24 + 2 unequal charges on the sphere S² with the Riesz repulsion 1/r²

26 classical particles lie on the unit sphere in ℝ³: 24 of kind A with charge q = 1 and 2 of kind B with charge q = 10. A pair at chord distance r has the energy qq′ times 1/r². Enclose the lowest total energy E₀.

Bounds are rounded outwards (lower ones down, upper ones up). Unless stated otherwise, gaps come from the printed bounds.

With t = x·y = 1 − r²/2, two unit charges have f(t) = 1/(2 − 2t). The zonal polynomials of S² are P₁ = t, P₂ = (3t² − 1)/2, P₃ = (5t³ − 3t)/2, P₄ = (35t⁴ − 30t² + 3)/8, … By the addition theorem, Σ_ij z_i z_j P_k(t_ij) ≥ 0 for any weights z.

First take z = q. Then any h = Σ c_k P_k ≤ f with c₁, c₂, … ≥ 0 gives E₀ ≥ [1936c₀ − 224h(1)]/2, as Σq = 44 and Σq² = 224. That is the Delsarte–Yudin problem for M = 121/14 ≈ 8.643 equal particles. If their low multipoles vanished, a particle's partners would have Σ t^j = M⟨t^j⟩ − 1, with the uniform average ⟨t^j⟩, that is −1, 1.881, −1, 0.7286, … The best h of degree m touches f at the nodes t of their Gauss or Radau rule, with weights w, and proves 112 Σ w f. The table uses the unrounded t and w.
m | t (w) | f(t) | lower bound
1 | −0.131 (7.64) | 0.4421 | 378
2 | −1 (1.78), 0.133 (5.87) | 0.2500, 0.5764 | 428
3 | −0.701 (3.16), 0.271 (4.49) | 0.2939, 0.6854 | 448

A single h touches f at the same t for all pairs, whatever their charges. Instead give pairs of the kinds a and b their own h_ab = c_ab + Σ G_k[a, b] P_k ≤ f. If the matrices G_k are positive semidefinite, each multipole term T_k = ½ Σ_ij q_i q_j G_k[a_i, a_j] P_k(t_ij) is nonnegative, and E is a constant plus Σ_pairs qq′(f − h_ab) + Σ T_k. A certificate of degree 4, checked in interval arithmetic, is
h_AA = 0.8319 + 1.221 P₁ + 1.045 P₂ + 0.722 P₃ + 0.316 P₄
h_AB = 0.7061 + 0.767 P₁ + 0.442 P₂ + 0.167 P₃ + 0.028 P₄
h_BB = 0.5809 + 0.482 P₁ + 0.187 P₂ + 0.039 P₃ + 0.003 P₄
The G_k pass an exact positivity test, with determinants 0.00023, 5.1×10⁻⁵, 0.00027, 0.00016. The constant is qq′c_ab for each pair, less ½q² Σ_k G_k[a, a] for each particle:
E₀ ≥ 276 × 0.8319 + 480 × 0.7061 + 100 × 0.5809 − 12 × 3.304 − 100 × 0.711 = 515.8744.

Semidefinite programs give the best certificates. The middle columns are the dual optimum's nearest shell with at least 0.05 partners, as t (partners), and are uncertified.
degree | A around A | A around B | B around B | lower bound | seconds
1 | 0.05 (23) | −0.161 (24) | −0.42 (1) | 387 | 0.09
2 | 0.378 (17.67) | 0.08 (18.37) | −0.362 (0.97) | 450 | 0.1
4 | 0.681 (9.23) | 0.235 (15.77) | −0.771 (1) | 516.1 | 0.2
6 | 0.767 (5.98) | 0.388 (10.67) | −0.607 (0.23) | 542.03 | 0.3
9 | 0.797 (4.66) | 0.456 (8.29) | −0.973 (1) | 549.85 | 0.5
15 | 0.798 (4.59) | 0.457 (8.17) | −0.957 (0.83) | 550.042 | 0.8
24 | 0.799 (4.58) | 0.457 (8.16) | −0.959 (0.93) | 550.064 | 1.5

The best of 800 numerical descents (point group D8h) has its nearest pairs in these ranges (up to four in a row).
pairs | t (partners) | energy of all such pairs
A around A | 0.82 to 0.77 (4), 0.71 (0.67), 0.56 (0.67), 0.34 to 0.33 (4) | 241.195
A around B | 0.47 (8), 0 (8), −0.47 (8) | 284.779
B around B | −1 (1) | 25.000
So 550.064 ≤ E₀ ≤ 550.974. Relative to the upper bound, the gap is 19% with a single h of degree 3, and with matrices 30% at degree 1, 18% at 2, 6.3% at 4, 1.6% at 6, 0.20% at 9, 0.17% at 15 and 0.17% at 24.

From unrounded values, the last gap comes from f − h on AA pairs (52%), T₈ (16%), T₁₆ (7%), T₁₄ (7%) and other terms, each no larger (18% in all). In the degree-24 certificate, the top eigenvectors of G₁, G₂, …, times the charges, weight a B 5.38, 3.47, 1.73, 0.24, −0.77, −1.28, −1.07, −0.42 times as much as an A, against the charge ratio 10.